Ground-space overlaps and the gap of a 4-state chain with a matrix-product ground state

On an infinite chain with the states |0⟩, |1⟩, |2⟩, |3⟩, Ω has amplitudes ⋯A(s₁)A(s₂)⋯, where
A(0) = [[0,2], [2,0]]
A(1) = [[0,1], [2,0]]
A(2) = [[2,0], [0,−2]]
A(3) = [[1,0], [0,2]]
In H = Σhᵢ, each h projects 2 adjacent sites on the kernel of their density matrix in Ω. Bound the bulk gap Δ.

All bounds are rounded outwards (lower ones down, upper ones up). Percentages come from the printed bounds.

The entries of A(s₁)A(s₂) give the 2-site states that occur in Ω:
(1,1): 4|00⟩ + 4|01⟩ + 2|10⟩ + 2|11⟩ + 4|22⟩ + 2|23⟩ + 2|32⟩ + |33⟩
(1,2): −4|02⟩ + 4|03⟩ − 2|12⟩ + 2|13⟩ + 4|20⟩ + 2|21⟩ + 2|30⟩ + |31⟩
(2,1): 4|02⟩ + 2|03⟩ + 4|12⟩ + 2|13⟩ − 4|20⟩ − 4|21⟩ + 4|30⟩ + 4|31⟩
(2,2): 4|00⟩ + 2|01⟩ + 4|10⟩ + 2|11⟩ + 4|22⟩ − 4|23⟩ − 4|32⟩ + 4|33⟩
They span 4 of 16 dimensions. Products of length 1 span all 2×2 matrices and 2 sites have exactly 4 zero-energy states. So on any longer stretch those differ only by their end indices, and Ω is the infinite chain's only one.

Lower bounds. Let εₘ be the least nonzero level of m consecutive terms with open ends. Terms more than 1 apart commute, so their products are ≥ 0, and ‖h‖ ≤ 1. Squaring the block and adding its translates, as Knabe did, then gives Δ ≥ (mεₘ − 1)/(m − 1), which no length below makes positive. Gosset and Mozgunov's weights j(m + 1 − j) on the terms give (25/21)(ε₄ − 1/5) at m = 4. A semidefinite program also finds a γ for which H² − γH splits into positive m-term pieces and positive distant products, so Δ ≥ γ.
m | largest matrix | εₘ ≥ | Gosset–Mozgunov | unknowns in the program | γ | seconds
2 | 32 | 0.3933 | none | 42 | 0.0291 | 0.03
3 | 128 | 0.3106 | 0.0147 | 930 | 0.0888 | 0.8
4 | 512 | 0.2406 | 0.0483 | – | not run | 0.3

The transfer map E(X) = ΣA(s)XA(s)ᵀ is [[5,5], [8,8]] on X₁₁,X₂₂ and [[−2,6], [6,−2]] on X₁₂,X₂₁. From (x + 8)x(x − 4)(x − 13) = 0 its top eigenvalue is λ = 13, with left eigenvector L = diag(1, 1) and right R = diag(5, 8). The next in modulus is −8, so the correlation length is 2.06.

Inner products of n-site ground states are entries of Eⁿ, here block by block:
E²: [[65,65], [104,104]]; [[40,−24], [−24,40]]
E³: [[845,845], [1352,1352]]; [[−224,288], [288,−224]]
E⁴: [[10985,10985], [17576,17576]]; [[2176,−1920], [−1920,2176]]
They fix δ = ‖G_XY G_YZ − G_XYZ‖, where G projects on the zero-energy states of adjacent stretches X, Y, Z. Following Fannes, Nachtergaele and Werner, cover the chain by blocks XY of m terms, s = |X| = |Z| sites apart. Each is at least εₘ(1 − G), and those projectors add up to an operator with gap at least 1 − 2δ. Averaging over the s placements gives Δ ≥ (s/m)εₘ(1 − 2δ):
2+1+2 sites: δ ≤ 0.628, no bound
2+2+2 sites: δ ≤ 0.338, Δ ≥ (2/3)·0.3106·0.324 ≥ 0.0670
3+2+3 sites: δ ≤ 0.367, Δ ≥ (3/4)·0.2406·0.266 ≥ 0.0479
Nachtergaele's martingale method instead sorts an excitation by the leftmost site Z at which it leaves the ground space. If YZ has n sites and m terms, X is infinite and δ√n < 1, then Δ ≥ εₘ(1 − δ√n)²/m:
∞+2+1 sites: δ ≤ 0.316, δ√3 ≤ 0.548, Δ ≥ 0.3933·0.452²/2 ≥ 0.0401
∞+3+1 sites: δ ≤ 0.196, δ√4 ≤ 0.392, Δ ≥ 0.3106·0.608²/3 ≥ 0.0382
∞+4+1 sites: δ ≤ 0.117, δ√5 ≤ 0.262, Δ ≥ 0.2406·0.738²/4 ≥ 0.0327

One site has density matrix [[52,36,0,0], [36,28,0,0], [0,0,52,−22], [0,0,−22,37]]/169. A single mode Σₓe^(ikx)(Oₓ − ⟨O⟩)Ω is orthogonal to Ω, so Δ is at most its energy f/S, where f and S are the Fourier sums over all x of ⟨O₀†HOₓ⟩ and of the connected Cₓ = ⟨O₀†Oₓ⟩. Cₓ and S come from unrounded values. The 9 best distinct bounds from the |s⟩⟨t|, with k the best multiple of π/2 or π/3 for each O:
O | ⟨O⟩ | C₀, C₁, C₂ | f | k | S | Δ ≤
|0⟩⟨2| | 0 | 4/13, −16/169, 128/2197 | 0.371 − 0.0400 cos k | π | 4/5 | 0.514
|0⟩⟨3| | 0 | 37/169, 8/169, 0.0238 | 0.25766 + 0.059087 cos k | 0 | 0.37222 | 0.851
|1⟩⟨2| | 0 | 4/13, −112/2197, 0.0297 | 0.4789 − 0.02886 cos k | π | 0.5661 | 0.897
|2⟩⟨0| | 0 | 4/13, −16/169, 128/2197 | 0.378 − 0.0424 cos k | π | 4/5 | 0.526
|2⟩⟨1| | 0 | 28/169, −112/2197, 0.0297 | 0.2034 − 0.02803 cos k | π | 0.4241 | 0.546
|3⟩⟨0| | 0 | 4/13, 8/169, 0.0238 | 0.351 + 0.0445 cos k | 0 | 0.461 | 0.858
|3⟩⟨1| | 0 | 28/169, 56/2197, 0.0116 | 0.18884 + 0.028962 cos k | 0 | 0.24608 | 0.886
|3⟩⟨2| | −22/169 | 0.291, 0.0504, 0 | 0.3427 + 0.1325 cos k | π | 0.1899 | 1.11
|3⟩⟨3| | 37/169 | 0.171, 0.0126, 0 | 0.23145 − 0.057789 cos k | 0 | 0.19621 | 0.886
Optimizing a plane wave of one tensor that replaces the A's on 1, 2, 3, 4 sites (12, 48, 192, 768 parameters, 2 s) gives Δ ≤ 0.0957, 0.0953, 0.0952, 0.0952 at k = π.

So 0.0888 ≤ Δ ≤ 0.0952, a width of 6.7% of the upper bound. Overlapping blocks reach 70% of the upper bound, and the martingale method 42%.